The vertical singlet–triplet gap of NCl₂⁺, by partitioning

NCl₂⁺ lies in the yz plane, with z pointing from N along the bisector of its two equal bonds. It has N–Cl = 1.63 Å and ∠ClNCl = 118°. Ĥ is the Coulomb Hamiltonian of 14 electrons (26 more are frozen) in 10 orbitals: 7a₁² 6b₂² 8a₁² 2b₁² 7b₂² 2a₂² 9a₁² of Hartree–Fock (RHF) in cc-pVDZ, and the 3 virtual combinations closest to the STO-3G space. Its rounded integrals define a finite-basis problem, not the continuum one. Energies are in mEh, with totals counted from E(RHF) = −972.953 Eh. The Fock levels are 7a₁ −1205 (69% on Cl), 6b₂ −966 (65% on Cl), 8a₁ −935 (53% on N), 2b₁ −872 (69% on Cl), 7b₂ −758 (100% on Cl), 2a₂ −749 (100% on Cl), 9a₁ −732 (72% on Cl), 3b₁ −271 (69% on N), 10a₁ −76 (62% on Cl) and 8b₂ 43 (53% on Cl). Percentages are uncertified weights of orbitals on sets of like atoms and, below, of vectors in excitations i → a of the RHF determinant (only the largest are listed). The active orbitals are then relaxed to minimize the mean energy of the two states below (CASSCF), and keep their names.

Bound G = E(triplet) − E(singlet) between the lowest states of each spin in these orbitals (labels in C₂v), from growing sets of perturbatively selected configurations. Bounds are rounded outwards. Widths are taken from the printed bounds; other table entries, intermediate steps and diagnostics use unrounded values.

As an exception, the bounds on G come from the printed bounds on the two energies. The Ritz bound U is rounded up.

Each set starts from the heaviest configuration in its spin's lowest state, as found by an untimed diagonalization. The kept configurations give a Ritz bound U, with residual r. Replacing Ĥ's block among the others by anything smaller gives a lower bound, as a small Schur complement. Two choices are a flat floor q, and a scaled diagonal U + κ(D − U), with D each configuration's mean energy. The best q and κ are found from that whole block, and proved by Cholesky factorizations. For small r, the scaled bound is usually about U − e₂/κ, where e₂ = Σr²/(D − U) is the second-order correction.

The singlet (1294 ¹A₁ states) starts from RHF's occupations. Its largest second-order terms are 26.2 (6b₂ 2b₁ → 3b₁ 8b₂), 17.5 (2b₁² → 3b₁²) and 15.0 (8a₁ 2b₁ → 3b₁ 10a₁). With a residual norm of 368.21 and q = 74, the flat bound is 38.85 − √(35.15² + 368.21²) ≈ −331.1.
kept | ms | U | ‖r‖ | q | flat bound | e₂ | κ | scaled bound | state that limits κ
1 | 470 | 3.8 | 368 | 74 | −331.1 | 142 | 0.17 | −288.9 | 70% 9a₁² → 3b₁²
6 | 480 | −36.4 | 277 | 75 | −263.4 | 70.6 | 0.24 | −208.8 | 68% 9a₁² → 3b₁²
25 | 460 | −76.1 | 198 | 215 | −241.0 | 30.7 | 0.34 | −213.6 | 39% 7b₂² → 3b₁²
86 | 470 | −102.6 | 112 | 291 | −168.4 | 6.85 | 0.40 | −126.2 | 38% 7b₂² → 3b₁²
240 | 480 | −107.9 | 60.4 | 295 | −347.5 | 1.67 | 0.41 | −113.9 | 37% 7b₂² → 3b₁²
583 | 860 | −109.57 | 21.5 | 733 | −110.27 | 0.193 | 0.58 | −109.95 | 10% 6b₂ 7b₂² 9a₁ → 3b₁² 10a₁ 8b₂
With 240 kept, the scaled bound is 4.1 under the uncertified −109.771, and the flat one 240. Plain U − e₂ is no bound: with 6 kept it gives −107.0, above that −109.771.

The triplet (1748 ³B₁ states) starts from 9a₁ → 3b₁. Its largest second-order terms are 58.1 (8a₁ → 3b₁), 24.6 (2b₁ 9a₁ → 3b₁²) and 17.7 (8a₁ 9a₁ → 3b₁ 10a₁). With a residual norm of 395.29 and q = 91, the flat bound is 77.87 − √(13.13² + 395.29²) ≈ −317.7.
kept | ms | U | ‖r‖ | q | flat bound | e₂ | κ | scaled bound | state that limits κ
1 | 1200 | 64.8 | 395 | 91 | −317.7 | 246 | 0.09 | −293.8 | 75% 8a₁ → 3b₁
6 | 1100 | 6.0 | 301 | 228 | −235.7 | 84.1 | 0.30 | −206.0 | 44% 7b₂ 2a₂ → 3b₁²
29 | 1100 | −27.4 | 235 | 244 | −196.5 | 43.9 | 0.33 | −147.2 | 43% 7b₂ 2a₂ → 3b₁²
108 | 1100 | −56.4 | 152 | 248 | −187.2 | 15.5 | 0.43 | −100.3 | 26% 2a₂² → 3b₁ 10a₁
311 | 1100 | −69.9 | 69.9 | 271 | −196.1 | 2.59 | 0.48 | −76.7 | 30% 2a₂² → 3b₁ 10a₁
787 | 2100 | −72.40 | 21.9 | 780 | −73.06 | 0.202 | 0.55 | −72.82 | 19% 7b₂ 2a₂² → 3b₁ 10a₁ 8b₂
With 311 kept, the scaled bound is 4.1 under the uncertified −72.618, and the flat one 120. Plain U − e₂ is no bound: with 29 kept it gives −71.3, above that −72.618. Ignoring the signs outside the kept 311, as Gershgorin's discs do, would cut κ from 0.48 to −0.98.

Factorizations show that no other symmetry of either spin in this space falls below its bound. Row by row, with the better lower bound, G lies in [−297.6, 353.7], [−169.6, 214.8], [−71.1, 186.2], [2.3, 69.8], [31.2, 44.0] and [36.75, 37.55]. The last is [1.000, 1.022] eV, with a width of 2.2% of the uncertified |G| = 37.15 mEh. In this space the singlet is lower, as row 4 is the first to show.

Varying ∠ClNCl, with new orbitals and about 45% kept:
∠ClNCl | singlet | energy | triplet | energy | G
90° | ¹A₁, 88% RHF's occupations | [−42.81, −42.48] | ³A₂, 86% 7b₂ → 3b₁ | [−13.56, −13.22] | [28.92, 29.59]
110° | ¹A₁, 87% RHF's occupations | [−106.65, −106.28] | ³B₁, 82% 9a₁ → 3b₁ | [−57.75, −57.35] | [48.53, 49.30]
118° | ¹A₁, 87% RHF's occupations | [−109.95, −109.57] | ³B₁, 82% 9a₁ → 3b₁ | [−72.82, −72.40] | [36.75, 37.55]
130° | ¹A₁, 86% RHF's occupations | [−101.78, −101.30] | ³B₁, 83% 9a₁ → 3b₁ | [−82.90, −82.47] | [18.40, 19.31]
150° | ¹A₁, 82% RHF's occupations | [−65.91, −65.38] | ³B₁, 82% 9a₁ → 3b₁ | [−79.11, −78.71] | [−13.73, −12.80]
170° | ¹A₁, 70% RHF's occupations | [−22.70, −22.41] | ³B₁, 82% 9a₁ → 3b₁ | [−64.10, −63.87] | [−41.69, −41.17]

So G is higher at 110° than at any other value shown, and it has opposite signs at 130° and 150°.